Frustrating spins 1/2 and 1 on a polyhedron of 4 triangles, 2 quadrilaterals, 2 pentagons and 1 hexagon

Sites 1, 4, 6, 8 have spin s = 1; sites 2, 3, 5, 7, 9, 10, 11 have spin s = 1/2. H = Σ J Sᵢ·Sⱼ over 18 bonds:
J = 1 on 1–7, 1–9, 2–9, 3–5, 4–5, 4–7, 5–6, 5–11, 6–7, 7–8, 8–9, 9–10
J = x on 1–2, 2–3, 3–4, 6–11, 8–10, 10–11
As x rises from 0, bound the first point x* at which the ground state's total spin changes.

Bounds are rounded outwards (lower ones down, upper ones up), and the intercepts and slopes of the states' lines are rounded up. Percentages come from the printed bounds.

Write H = A + xB. For x ≤ 0, Lieb–Mattis applies to the sublattices {1,2,3,4,6,8,10,11} and {5,7,9}, of spins 4×1 + 4×1/2 = 6 and 3×1/2 = 3/2, so S = 9/2. Let E be the lowest energy with S = 9/2, and F that of the other 7 sectors. Certified diagonalization (0.3 s) gives, at x = 0:
S | multiplets | energy ≥ | slope ⟨B⟩ ≤
1/2 | 352 | −5.286 | 0.669
3/2 | 526 | −5.633 | 0.458
5/2 | 480 | −5.941 | 0.567
7/2 | 311 | −6.207 | 1.212
9/2 | 146 | −6.441 | 2.407
11/2 | 48 | −3.155 | 2.447
13/2 | 10 | 0.336 | 2.441
15/2 | 1 | 4.999 | 2.501

Split B into solvable pieces, with S(…) summing spins:
  0.5 S₂·S(1,3) ≥ −0.5×(1/2)×(3/2 + 1) = −0.625; likewise S₃·S(2,4), S₁₀·S(8,11) and S₁₁·S(6,10)
  0.5 S₁·S₂ ≥ −0.5×(1/2)×(1 + 1) = −0.5; likewise S₃·S₄, S₆·S₁₁ and S₈·S₁₀
Pairs in several pieces get their full J: 2×0.5 = 1 on 1–2, 2–3 (and pairs equivalent by symmetry). So B ≥ −4×0.625 − 4×0.5 = −4.5. By Weyl, F ≥ −6.207 − 4.5x while E's state at x = 0 gives E ≤ −6.44 + 2.407x, so x* ≥ 0.233/6.907 ≥ 0.0337.

E and F are concave, so they lie above their chords and below their states' lines ⟨A⟩ + x⟨B⟩. The spin holds while one of E's lines is under F's chords, and has changed once one of F's lines is under E's chords. A coarse scan first finds the spin changed at x = 0.5, so start there.
x = 0.5: E ≥ −5.248 with line −6.427 + 2.362x, and F ≥ −6.416 (S = 5/2) with line −5.548 − 1.734x.
  −6.44 + 2.407x minus F's chord is −0.233 at 0 and 1.1795 at 0.5, so x* ≥ 0.5×0.233/1.4125 ≥ 0.082.
  S = 7/2's line from x = 0, −6.206 + 1.212x, minus E's chord is 0.235 at 0 and −0.352 at 0.5, so x* ≤ 0.5×0.235/0.587 ≤ 0.21.
x = 0.15: E ≥ −6.081 with line −6.439 + 2.397x, and F ≥ −6.062 (S = 7/2) with line −6.173 + 0.744x.
  [0, 0.15] is safe: at worst, at 0.15, −6.079 < −6.062.
  −6.439 + 2.397x minus F's chord is −0.01745 at 0.15 and 1.1755 at 0.5, so x* ≥ 0.15 + 0.35×0.01745/1.19295 ≥ 0.1551.
  −6.173 + 0.744x minus E's chord is 0.0196 at 0.15 and −0.553 at 0.5, so x* ≤ 0.15 + 0.35×0.0196/0.5726 ≤ 0.1620.
x = 0.165: E ≥ −6.0445 with line −6.4397 + 2.3956x, and F ≥ −6.0508 (S = 7/2) with line −6.1671 + 0.7056x.
  −6.4397 + 2.3956x minus F's chord is −0.01836 at 0.15 and 0.006374 at 0.165, so x* ≥ 0.15 + 0.015×0.01836/0.024734 ≥ 0.1611.
  −6.1671 + 0.7056x minus E's chord is 0.01974 at 0.15 and −0.006176 at 0.165, so x* ≤ 0.15 + 0.015×0.01974/0.025916 ≤ 0.1615.

So 0.1611 ≤ x* ≤ 0.1615. The width is 0.25% of the lower end, and Weyl's bound reached 21% of that end. To first order in x, S = 7/2 would cross at (−6.207 + 6.441)/(2.407 − 1.212) ≈ 0.196. Classical spins start to cant near 0.153. Further diagonalization finds a ground state with S = 7/2 at x = 0.162; S = 5/2 at x = 0.5; S = 1/2 at x = 1, 1.5, 2, 3, 5 and 10.